Three-spin clusters in a Heisenberg magnet on a graph of eight sites and nine bonds

Site i has spin sᵢ and spin vector Sᵢ (ħ = 1). Enclose the lowest eigenvalue E₀ of
  (a) H = 2S₁·S₂ + 4S₁·S₃ + 4S₂·S₄ + S₃·S₄ + S₃·S₅ + S₄·S₆ + S₅·S₆ + 2S₅·S₇ + 2S₆·S₈, with all spins 1/2
  (b) H = S₁·S₂ + S₁·S₃ + S₂·S₄ + S₃·S₄ + S₃·S₅ + S₄·S₆ + S₅·S₆ + S₅·S₇ + S₆·S₈, with all spins 1/2
  (c) H = S₁·S₂ + 2S₁·S₃ + 2S₂·S₄ + S₃·S₄ + S₃·S₅ + S₄·S₆ + 2S₅·S₆ + S₅·S₇ + S₆·S₈, with all spins 1/2

Bounds are rounded outwards (lower ones down, upper ones up). Percentages come from the rounded numbers as printed.

(a) Giving each term its own lowest eigenvalue, E₀ ≥ −27/2. On the doublets of three spins ½, the swaps 2Sᵢ·Sⱼ + ½ act as reflections in mirrors 60° apart. So a cluster with couplings u, v, w has the levels −(u + v + w)/4 ± R/2, with R² = u² + v² + w² − uv − uw − vw, and a quartet at (u + v + w)/4. Split H into these parts:
  S₁·S₂ + 2S₁·S₃ has R² = 1 + 4 − 2 = 3, minimum −3/4 − √3/2
  S₁·S₂ + 2S₂·S₄ has R² = 3, minimum −3/4 − √3/2
  2S₁·S₃ + S₃·S₅ has R² = 4 + 1 − 2 = 3, minimum −3/4 − √3/2
  2S₂·S₄ + S₃·S₄ has R² = 3, minimum −3/4 − √3/2
  S₄·S₆ + 2S₆·S₈ has R² = 3, minimum −3/4 − √3/2
  S₅·S₆ + 2S₅·S₇ has R² = 3, minimum −3/4 − √3/2
The shared terms add up: 1 + 1 = 2 for S₁·S₂; 2 + 2 = 4 for S₁·S₃, S₂·S₄. So E₀ ≥ −9/2 − 3√3 ≥ −9.6962.

For an upper bound, take 4a + b, where a = (1,3)(2,4)(5,7)(6,8), b = (1,2)(3,4)(5,7)(6,8) are products of singlets (↑↓ − ↓↑)/√2. Between two of them, Sᵢ·Sⱼ is −3/4 or 3/4 times the overlap if their bonds link i to j in an odd or even number of steps, and otherwise 0. So
  ⟨a|H|a⟩ = (3/4)(−4 − 4 − 2 − 2) = −9
  ⟨a|b⟩ = 1/2, ⟨a|H|b⟩ = (3/8)(−2 − 4 − 4 − 1 − 2 − 2) = −45/8
  ⟨b|H|b⟩ = (3/4)(−2 − 1 − 2 − 2) = −21/4
and ⟨H⟩ = [16·(−9) + 8·(−45/8) − 21/4]/[16 + 8·(1/2) + 1] = −37/4 = −9.25.

Hence −9.6962 ≤ E₀ ≤ −9.25, a gap of 4.8% of the trial energy's depth below the spectrum's mean (at 0). Numerically (uncertified) E₀ ≈ −9.3751, so the lower bound has 72% of the slack.

(b) Term by term, E₀ ≥ −27/4. Split H into these parts:
  S₁·S₂ + S₁·S₃ has R² = 1 + 1 − 1 = 1, minimum −1
  (1/2)S₂·S₄ + (1/2)S₃·S₄ has R² = 1/4 + 1/4 − 1/4 = 1/4, minimum −1/2
  (1/2)S₂·S₄ + (1/2)S₄·S₆ has R² = 1/4, minimum −1/2
  (1/2)S₃·S₄ + (1/2)S₄·S₆ has R² = 1/4, minimum −1/2
  S₃·S₅ + S₅·S₇ has R² = 1, minimum −1
  S₅·S₆ + S₆·S₈ has R² = 1, minimum −1
Here 1/2 + 1/2 = 1 for S₂·S₄, S₃·S₄, S₄·S₆. So E₀ ≥ −9/2 = −4.5.

For an upper bound, take 5a + 5b + 3c − 2d, where a = (1,2)(3,4)(5,7)(6,8), b = (1,3)(2,4)(5,7)(6,8), c = (1,2)(3,5)(4,6)(7,8), d = (1,2)(3,8)(4,7)(5,6). So
  ⟨a|H|a⟩ = (3/4)(−1 − 1 − 1 − 1) = −3
  ⟨a|b⟩ = 1/2, ⟨a|H|b⟩ = (3/8)(−1 − 1 − 1 − 1 − 1 − 1) = −9/4
  ⟨a|c⟩ = 1/4, ⟨a|H|c⟩ = (3/16)(−1 − 1 − 1 − 1 − 1 − 1 − 1) = −21/16
  ⟨a|d⟩ = −1/4, ⟨a|H|d⟩ = (−3/16)(−1 − 1 − 1 − 1 − 1 − 1 − 1) = 21/16
  ⟨b|H|b⟩ = (3/4)(−1 − 1 − 1 − 1) = −3
  ⟨b|c⟩ = 1/8, ⟨b|H|c⟩ = (3/32)(−1 − 1 − 1 − 1 − 1 − 1 − 1 − 1 − 1) = −27/32
  ⟨b|d⟩ = −1/8, ⟨b|H|d⟩ = (−3/32)(−1 − 1 − 1 − 1 − 1 − 1 − 1 − 1 − 1) = 27/32
  ⟨c|H|c⟩ = (3/4)(−1 − 1 − 1) = −9/4
  ⟨c|d⟩ = −1/4, ⟨c|H|d⟩ = (−3/16)(−1 − 1 − 1 − 1 − 1 − 1 − 1) = 21/16
  ⟨d|H|d⟩ = (3/4)(−1 − 1) = −3/2
and ⟨H⟩ = [25·(−3) + 50·(−9/4) + 30·(−21/16) − 20·(21/16) + 25·(−3) + 30·(−27/32) − 20·(27/32) + 9·(−9/4) − 12·(21/16) + 4·(−3/2)]/[25 + 50·(1/2) + 30·(1/4) − 20·(−1/4) + 25 + 30·(1/8) − 20·(−1/8) + 9 − 12·(−1/4) + 4] = −6597/1756 ≤ −3.7568.

Hence −4.5 ≤ E₀ ≤ −3.7568, a gap of 20% of the trial energy's depth below the spectrum's mean (at 0). Numerically E₀ ≈ −3.8610, so the lower bound has 86% of the slack.

(c) Term by term, E₀ ≥ −9. Split H into these parts:
  S₁·S₂ + S₁·S₃ has R² = 1, minimum −1
  S₁·S₃ + S₃·S₅ has R² = 1, minimum −1
  S₂·S₄ + S₃·S₄ has R² = 1, minimum −1
  S₂·S₄ + S₄·S₆ has R² = 1, minimum −1
  S₅·S₆ + S₅·S₇ has R² = 1, minimum −1
  S₅·S₆ + S₆·S₈ has R² = 1, minimum −1
Here 1 + 1 = 2 for S₁·S₃, S₂·S₄, S₅·S₆. So E₀ ≥ −6.

For an upper bound, take 2a + 4b + 4c + d, where a = (1,2)(3,4)(5,6)(7,8), b = (1,3)(2,4)(5,7)(6,8), c = (1,3)(2,4)(5,6)(7,8), d = (1,2)(3,5)(4,7)(6,8). So
  ⟨a|H|a⟩ = (3/4)(−1 − 1 − 2) = −3
  ⟨a|b⟩ = 1/4, ⟨a|H|b⟩ = (3/16)(−1 − 2 − 2 − 1 − 2 − 1 − 1) = −15/8
  ⟨a|c⟩ = 1/2, ⟨a|H|c⟩ = (3/8)(−1 − 2 − 2 − 1 − 2) = −3
  ⟨a|d⟩ = 1/4, ⟨a|H|d⟩ = (3/16)(−1 − 1 − 1 − 1 − 2 − 1 − 1) = −3/2
  ⟨b|H|b⟩ = (3/4)(−2 − 2 − 1 − 1) = −9/2
  ⟨b|c⟩ = 1/2, ⟨b|H|c⟩ = (3/8)(−2 − 2 − 2 − 1 − 1) = −3
  ⟨b|d⟩ = 1/4, ⟨b|H|d⟩ = (3/16)(−1 − 2 − 2 − 1 − 1 − 1 − 1) = −27/16
  ⟨c|H|c⟩ = (3/4)(−2 − 2 − 2) = −9/2
  ⟨c|d⟩ = 1/8, ⟨c|H|d⟩ = (3/32)(−1 − 2 − 2 − 1 − 1 − 1 − 2 − 1 − 1) = −9/8
  ⟨d|H|d⟩ = (3/4)(−1 − 1 − 1) = −9/4
and ⟨H⟩ = [4·(−3) + 16·(−15/8) + 16·(−3) + 4·(−3/2) + 16·(−9/2) + 32·(−3) + 8·(−27/16) + 16·(−9/2) + 8·(−9/8) − 9/4]/[4 + 16·(1/4) + 16·(1/2) + 4·(1/4) + 16 + 32·(1/2) + 8·(1/4) + 16 + 8·(1/8) + 1] = −481/92 ≤ −5.2282.

Hence −6 ≤ E₀ ≤ −5.2282, a gap of 15% of the trial energy's depth below the spectrum's mean (at 0). Numerically E₀ ≈ −5.3802, so the lower bound has 80% of the slack.